Sums of squares for a spin-½ chain with XIZ, XX and XZ terms

Each site n ∈ ℤ has a spin ½, with Pauli matrices Xₙ, Yₙ, Zₙ, and

H = Σₙ [−XₙZₙ₊₂ − XₙXₙ₊₁ − 1.5 XₙZₙ₊₁].

Bound the ground-state energy per site, e, by writing H as a constant plus squares.

Bounds are rounded outwards (lower ones down, upper ones up). Gaps come from the printed numbers.

Term by term, e ≥ −3.5. Anticommuting terms do better: (−X₁Z₃ − X₃X₄ − 1.5X₃Z₄)² = 4.25, so e ≥ −√4.25 ≥ −2.062.

A square A†A has a nonnegative mean, and a Pauli string's lies in [−1, 1]. Write ≃ for equality once summed over translates.
A = 8 − 2X₂Z₃ − 5X₃X₄ − 4X₃Z₄ − 4X₁Z₃ has A†A = 125 + 16X₁X₂ − 32X₂Z₃ − 80X₃X₄ − 64X₃Z₄ − 64X₁Z₃ ≃ 125 − 64X₁X₂ − 96X₁Z₂ − 64X₁Z₃.
The summand of H is then ≃ 0.015625 A†A − 1.953125, so e ≥ −1.953125.

Matrix-product states of bond dimension χ give e ≤ −1.8697 (χ = 2) and −1.8759 (χ = 4 to 32). The best product state found has −1.8463, which puts the correlation energy at about 0.0296. Gaps to −1.8759 below are fractions of that.

A semidefinite program finds the best squares built from all strings, of limited length, in a window of sites, with leftover terms of H bounded by their size:

most factors | most sites spanned | window | strings | e ≥ | gap | time
1 | 1 | 4 | 13 | −2.779 | 31× | 0.01 s
1 | 1 | 12 | 37 | −2.779 | 31× | 0.02 s
2 | 2 | 4 | 40 | −1.941 | 220% | 0.02 s
2 | 2 | 10 | 112 | −1.911 | 119% | 0.1 s
2 | 3 | 6 | 100 | −1.891 | 51% | 0.1 s
3 | 3 | 4 | 112 | −1.941 | 220% | 0.06 s
3 | 3 | 6 | 208 | −1.8797 | 13% | 0.7 s
2 | 3 | 10 | 184 | −1.890 | 48% | 0.9 s
3 | 3 | 8 | 304 | −1.8778 | 6.4% | 4 s
3 | 4 | 6 | 397 | −1.8788 | 9.8% | 3 s

So −1.8778 ≤ e ≤ −1.8759. The lower bound comes from the row (3, 3, 8), by a separate certificate that is not printed.

uncertified mean | best row's optimum | trial state
XₙZₙ₊₂ | 0.493 | 0.489
XₙXₙ₊₁ | 0.651 | 0.655
XₙZₙ₊₁ | 0.489 | 0.488